Sturmian bounds for HeH₈⁹⁺ as a centred hexagonal bipyramid

Nucleus 1 (charge 2) is at (0,0,0); nuclei 2–7 (charge 1) are at height z = 0, 1.2 from the z axis, at azimuths 0°, 60°, …, 300°; nucleus 8 (charge 1) is at (0,0,1.44); nucleus 9 (charge 1) is at (0,0,−1.44). They are held fixed. An electron in ℝ³, at distances r₁, …, r₉ from them, has H = −½Δ − 2/r₁ − 1/r₂ − … − 1/r₉ in atomic units. We enclose its ground energy E.

Bounds are rounded outwards (lower ones down, upper ones up), and the ratios Mv/v up for E's lower bound and down for its upper one. Gaps and percentages of −E come from the printed bounds.

The point group D₆h makes the sites within {2–7} and {8,9} equivalent. The table gives the distances Rᵢⱼ, the potential of the other charges Zⱼ, and ⟨H⟩ (rounded up) in each nucleus's own 1s orbital. Distances, overlaps and matrices are shown rounded, but used unrounded.
site | to 1 | to 2–7 | to 8,9 | Σ Zⱼ/Rᵢⱼ | 1s energy
1 | – | 1.2 (×6) | 1.44 (×2) | 6.39 | −8.23
2 | 1.2 | 1.2 (×2), 2.08 (×2), 2.4 | 1.87 (×2) | 5.78 | −5.48
8 | 1.44 | 1.87 (×6) | 2.88 | 4.94 | −5.02
Site 1 gives E ≤ −8.23, and merging all 10 units of charge gives E ≥ −50.

In the inner product of −½Δ + k²/2, k/rᵢ = Σₙ Pᵢₙ/n, where Pᵢₙ projects on the n² Sturmians of shell n about site i (hydrogen orbitals, all with exponent k). So H ≥ −k²/2 exactly when K = Σ ZᵢPᵢₙ/n is at most k (Birman–Schwinger). Past shell N, replacing 1/n by 1/(N+1) raises K and gives a lower bound on E, while replacing it by 0 gives an upper bound. As Σₙ Pᵢₙ = 1, either leaves a finite matrix.

For N = 1, K ≤ 5 + ½Σ ZᵢPᵢ₁, and that sum's nonzero eigenvalues are those of Mᵢⱼ = S(Rᵢⱼ)Zⱼ, with the overlap S(R) = (1+kR)e^(−kR). For a positive v, the top one lies between the least and greatest (Mv)ᵢ/vᵢ (Collatz–Wielandt). At k = 6.1, S(1.2) = 0.0055, S(1.44) = 0.0015 and the rest are under 0.0005. With v = 1 the greatest ratio is 2.037. So K ≤ 5 + 2.037/2 ≤ 6.1, and E ≥ −18.605.
For the upper bound, K ≥ Σ ZᵢPᵢ₁. At k = 2.5, S(1.2) = 0.199, S(1.44) = 0.126, S(1.87) = 0.052, S(2.08) = 0.034, S(2.4) = 0.017 and S(2.88) = 0.0061. Here are M, with its columns summed over equivalent sites, and a v:
M | 1 | 2–7 | 8,9 | v | Mv/v
1 | 2 | 1.195 | 0.251 | 5 | 2.528
2 | 0.398 | 1.484 | 0.105 | 2 | 2.532
8 | 0.251 | 0.315 | 1.006 | 1 | 2.892
So K reaches 2.528 ≥ 2.5, and E ≤ −3.125.

More shells, with k tuned, give these bounds in interval arithmetic. Only functions invariant under D₆h are needed, as the ground state is positive.
N | functions | tail 10/(N+1) | lower | upper | gap/(−E) | time
1 | 3 | 5 | −18.1 | −3.1 | 180% | 30 ms
2 | 8 | 10/3 | −11.1 | −4.9 | 75% | 20 ms
3 | 17 | 5/2 | −8.92 | −6.55 | 28% | 20 ms
4 | 29 | 2 | −8.51 | −7.71 | 9.6% | 20 ms
6 | 67 | 10/7 | −8.38 | −8.24 | 1.7% | 30 ms
8 | 131 | 10/9 | −8.346 | −8.289 | 0.69% | 40 ms
12 | 356 | 10/13 | −8.331 | −8.312 | 0.23% | 0.2 s
16 | 753 | 10/17 | −8.3270 | −8.3185 | 0.10% | 0.8 s
20 | 1367 | 10/21 | −8.3255 | −8.3208 | 0.056% | 2.9 s
From N = 12 to 20 the gap falls like N^−2.7. The upper bound passes site 1's −8.23 by N = 6. An uncertified Ritz calculation in 396 Gaussians gives −8.3235.

A cut only misprices the weight beyond it. Here, uncertified, are the N = 20 trial state's weights ⟨Pᵢₙ⟩ in percent, the Gaussians' ⟨1/rᵢ⟩ = −∂E/∂Zᵢ, and the same derivative of the N = 2 lower bound.
site | n=1 | 2 | 3 | 4 | 5 | 6 | n>6 | ⟨1/rᵢ⟩ | at N=2
1 | 65.3 | 28.6 | 5.4 | 0.4 | 0.2 | <0.1 | 0.1 | 2.13 | 4.46
2 | 2.8 | 14.0 | 33.2 | 32.7 | 11.2 | 2.3 | 3.8 | 0.836 | 1.52
8 | 0.7 | 5.4 | 21.5 | 37.9 | 24.3 | 4.3 | 5.9 | 0.684 | 1.50
So ⟨−½Δ⟩ ≈ −8.323 + 2×2.13 + 6×0.836 + 2×0.684 ≈ 2.3. Cutting only some sites from 16 shells to 2 drops the lower bound from −8.327 to −9.714 for {2–7} (17% of −E), −8.830 for {8,9} (6.0%) and −8.332 for {1} (0.060%).

Changing the charge of {2–7}, at N = 16:
charge | E
0.25 | [−4.6112, −4.6042]
0.5 | [−5.8384, −5.8308]
0.75 | [−7.0776, −7.0695]
1 | [−8.3270, −8.3185]
1.25 | [−9.5857, −9.5768]
1.5 | [−10.8538, −10.8443]
E is concave in it, with slope −6⟨1/r₂⟩. So the chords from 1 to 0.75 and 1.25 prove 0.82 ≤ ⟨1/r₂⟩ ≤ 0.845.